Two strictly correlated electrons in a dot of 9 squares

In the continuous plane, the density ρ is constant on unit squares, listed with their lowest corners: A (2,0) 0.2, B (1,1) 0.5, C (2,1) 0.25, D (3,1) 0.15, E (0,2) 0.2, F (1,2) 0.25, G (2,2) 0.2, H (0,3) 0.1, J (1,3) 0.15. Pairs at distance d repel with w = 1/d. V is the least mean repulsion of any plan, a joint distribution of the 2 positions with density ρ.

Bounds on V are rounded outwards (lower ones down, upper ones up). Gaps come from the printed numbers.

With ∫rρ = (3.65, 3.95) and ∫r²ρ ≈ 17.53, the mean d² of a pair is at most about 2(17.53 − 28.93/2) = 6.13, which would need a fixed centre of mass. As w is falling and convex in d², V ≥ 0.403.

A plan on cell centres becomes a continuous one, with the same distances, when all particles slide together across their cells. This one gives V ≤ 0.508:
probability | cells | d² | repulsion, rounded
0.2 | AF | 5 | 0.447
0.1 | BD | 4 | 0.500
0.2 | BG | 2 | 0.707
0.05 | BH | 5 | 0.447
0.15 | BJ | 4 | 0.500
0.2 | CE | 5 | 0.447
0.05 | CH | 8 | 0.354
0.05 | DF | 5 | 0.447

For a lower bound, take any plan and round each coordinate up or down at random, independently and without bias, to a mesh of spacing h. That adds a variance of h²/6 on average, so if w″ ≤ κ the repulsion rises by at most κh²/6 for each pair and axis, or κh²/3 in all. Lowering 1/d to (3c² − d²)/(2c³) for d < c makes κ = 2/c³. Whatever the plan, each cell's weight goes equally to its corners, giving node occupations m. So for any potential u on the nodes, the rounded plan costs at least the mesh bound, Σmu + min(repulsion − Σu), minimized over all their configurations. For h = 1 and c = 2.3, with an optimal u rounded:
y = 0, x = 2, 3: m = 0.05, 0.05; u = 0.068, 0.041
y = 1, x = 1, 2, 3, 4: m = 0.125, 0.2375, 0.15, 0.0375; u = 0.181, 0.222, 0.129, 0.004
y = 2, x = 0, 1, 2, 3, 4: m = 0.05, 0.2375, 0.3, 0.15, 0.0375; u = 0.103, 0.258, 0.299, 0.175, 0.021
y = 3, x = 0, 1, 2, 3: m = 0.075, 0.175, 0.15, 0.05; u = 0.076, 0.169, 0.21, 0.117
y = 4, x = 0, 1, 2: m = 0.025, 0.0625, 0.0375; u = 0, 0.039, 0.056
Rounded down, Σmu is 0.3606 and the minimum is 0.0540, with particles at (1, 2) and (2, 2).

Finer meshes, with upper bounds from sliding plans across cells of side h (the best of which stands for V in gap/V), give
h | nodes | c | mesh bound | κh²/3, rounded up | V ≥ | V ≤ | gap/V | time
1 | 18 | 2.3 | 0.414 | 0.055 | 0.359 | 0.508 | 33% | 0.01 s
1/2 | 53 | 2.1 | 0.441 | 0.018 | 0.423 | 0.471 | 10% | 0.02 s
1/3 | 106 | 2.1 | 0.4450 | 0.0080 | 0.4370 | 0.4625 | 5.6% | 0.03 s
1/4 | 177 | 2 | 0.4499 | 0.0053 | 0.4446 | 0.4596 | 3.3% | 0.07 s
1/6 | 373 | 2 | 0.4510 | 0.0024 | 0.4486 | 0.4580 | 2.1% | 0.3 s
1/8 | 641 | 1.9 | 0.4541 | 0.0016 | 0.4525 | 0.4575 | 1.1% | 0.9 s

Averages over the finest plan (uncertified):
one electron in | its partner's position | distance
A, around (2.5, 0.5) | (1.6, 2.5) | 2.2
B, around (1.5, 1.5) | (2.2, 2.7) | 2.2
C, around (2.5, 1.5) | (0.7, 2.7) | 2.3
D, around (3.5, 1.5) | (1.3, 1.9) | 2.2
E, around (0.5, 2.5) | (2.5, 1.7) | 2.3
F, around (1.5, 2.5) | (2.6, 0.7) | 2.2
G, around (2.5, 2.5) | (1.1, 1.4) | 2.0
H, around (0.5, 3.5) | (2.0, 1.6) | 2.4
J, around (1.5, 3.5) | (1.8, 1.3) | 2.3